From density inequalities to an energy bound: the promethium atom

The promethium atom has 61 electrons and a fixed nucleus, with H = Σᵢ(−½∇ᵢ² − 61/rᵢ) + W (continuum, nonrelativistic, atomic units), where W sums 1/rᵢⱼ over 1830 pairs. A state with density ρ has kinetic energy T ≥ K∫ρ^(5/3) with K = 2.235 (Lieb–Thirring, with Frank, Hundertmark, Jex and Nam's constant), and ⟨W⟩ ≥ D(ρ) − C∫ρ^(4/3) with C = 1.68 (Lieb–Oxford), where D is the Hartree energy. Use them to bound Pm's lowest energy E.

Bounds are rounded outwards (lower ones down, upper ones up). Gaps and percentages come from the printed numbers.

The Hartree–Fock determinant [Xe] 4f⁵ 6s² ⁶H° gives E ≤ −9655. It has T = 9655 against K∫ρ^(5/3) = 7133, and a repulsion 218 below its Hartree energy against the allowance C∫ρ^(4/3) = 474 (ρ spherically averaged). So Lieb–Thirring gives away 2522, or 26% of T, and Lieb–Oxford 256.

Without W, Lieb–Thirring gives E ≥ −1.471 × 61² × 61^(1/3) ≥ −21547, where the exact shells give −61²(2/2 + 8/8 + 18/18 + 32/32 + 1/50) ≥ −14959. To keep W, use D(ρ) ≥ ∫Vρ − D(σ), which drops D(ρ − σ) ≥ 0. Here σ is a sum of Gaussians of charges q and radii a, with the potential V = Σq erf(r/a)/r. Then E ≥ 61μ − D(σ) + ∫min[Kρ^(5/3) − Cρ^(4/3) − (61/r − V + μ)ρ], minimized over ρ at each point. With (q, a) = (1.7, 0.013), (9.5, 0.063), (24.1, 0.21), (24.3, 0.67) and μ = −0.93, E ≥ −15099. That is still 140 below the bare shells.

Instead, apply Lieb–Thirring only to a share ε of T, just to tame the concave term, and keep the rest exact. As f(ρ) = εKρ^(5/3) − Cρ^(4/3) ≥ −C²ρ/(4εK), that costs about εT + 61C²/(4εK) = 9655ε + 19.3/ε, which suggests ε ≈ 0.045. The full bound is best at ε = 0.043, which leaves 61 electrons in h = −0.4785∇² − 61/r + V − C²/(0.172K), a shift of about 7.34. Then (q, a) = (1.3, 0.014), (5.5, 0.058), (17.1, 0.17), (24.1, 0.54), (11.6, 1.6) gives D(σ) ≤ 3821.92 (the unrounded sum of self-energies near 48.2, 208, 686, 429, 33.6 and cross terms near 135, 147, 65.4, 10.6, 591, 275, 45.0, 821, 139, 187) and, per electron, the lower bounds 1s² −1619.67, 2s² −257.99, 2p⁶ −244.35, 3s² −61.35, 3p⁶ −55.48, 3d¹⁰ −44.57, 4s² −17.86, 4p⁶ −15.68, 4d¹⁰ −11.86, 5s² −8.79, 5p⁶ −8.21, 6s² −7.58, 4f⁵ −7.51, so E ≥ −6490.65 − 3821.92 ≥ −10313.

A better line under f is a tangent to its convex envelope g, taken at the local value of σ: f(ρ) ≥ g(σ) + g′(σ)(ρ − σ). For ε = 0.065, g = f above ρ = (C/(2εK))³ = 193, where the determinant has about 16 electrons. Now h = −0.4675∇² − 61/r + V + g′(σ), with (q, a) = (0.18, 0.0075), (1.2, 0.017), (5.6, 0.061), (16.8, 0.17), (24.5, 0.53), (11.5, 1.6). The tables give its terms at a few radii (adding V's parts as rounded), and then its filled levels beside the unscreened ones.

r | σ | V | g′(σ)
0.01 | 48900 | 17 + 71 + 103 + 111 + 52 + 8 = 362 | 242
0.03 | 6050 | 6 + 39 + 96 + 110 + 52 + 8 = 311 | 39.6
0.1 | 765 | 2 + 12 + 55 + 100 + 52 + 8 = 229 | −0.234
0.3 | 49.2 | 0.6 + 4.0 + 18.7 + 55.3 + 47.1 + 8.0 = 133.7 | −4.86
1 | 1.18 | 0.2 + 1.2 + 5.6 + 16.8 + 24.3 + 7.2 = 55.3 | −4.86
3 | 0.015 | 0.06 + 0.40 + 1.87 + 5.60 + 8.17 + 3.80 = 19.90 | −4.86
10 | under 0.001 | 0.02 + 0.12 + 0.56 + 1.68 + 2.45 + 1.15 = 5.98 | −4.86

subshell | electrons | −61²/(1.87n²) | determinant's orbital energy | level ≥
1s | 2 | −1990 | −1581 | −1539.90
2s | 2 | −497 | −253 | −248.38
2p | 6 | −497 | −239 | −236.92
3s | 2 | −221 | −56.6 | −57.95
3p | 6 | −221 | −50.6 | −52.77
3d | 10 | −221 | −39.7 | −42.84
4s | 2 | −124 | −11.8 | −15.02
4p | 6 | −124 | −9.49 | −13.00
4d | 10 | −124 | −5.29 | −9.34
5s | 2 | −79.6 | −1.74 | −6.19
5p | 6 | −79.6 | −1.03 | −5.65
6s | 2 | −55.3 | −0.168 | −5.05
6p | 5 | −55.3 | empty | −4.99

With D(σ) ≤ 3857.33 (the unrounded sum of self-energies near 1.72, 33.8, 205, 662, 452, 33.0 and cross terms near 13.1, 18.5, 20.1, 9.39, 1.46, 120, 133, 62.6, 9.73, 588, 290, 45.4, 834, 135, 189) and ∫[σg′(σ) − g(σ)] ≤ 184.52, E ≥ −6141.77 − 3857.33 − 184.52 ≥ −10184. Other shares, with σ refitted, give:

ε | constant shift: E ≥ | tangent: E ≥ | gain
0.02 | −10596 | −10585 | 11
0.03 | −10375 | −10337 | 38
0.1 | −10682 | −10227 | 455
0.3 | −13551 | −10781 | 2770

Evaluating each step in the determinant splits the gap (uncertified):

step | constant, ε = 0.043 | tangent, ε = 0.065
Lieb–Oxford | 256 | 256
Lieb–Thirring on εT | 108 | 164
replacing f by a line | 281 | 100
D(ρ − σ) | 2 | 2
the rest (orbital relaxation, mesh and rounding) | 11 | 7

The pointwise, constant and tangent bounds miss the determinant by 56%, 6.8% and 5.5% of its energy. In the last, Lieb–Oxford causes 48% of the gap. The bound −10184 closes 90% of the bare shells' gap. Onsager's smearing, which needs no share of T, gives the best bound, E ≥ −9864. The pointwise, constant and tangent bounds took 0.6, 2 and 11 seconds, but the constant one started from the σ of Onsager's bound, which took 9.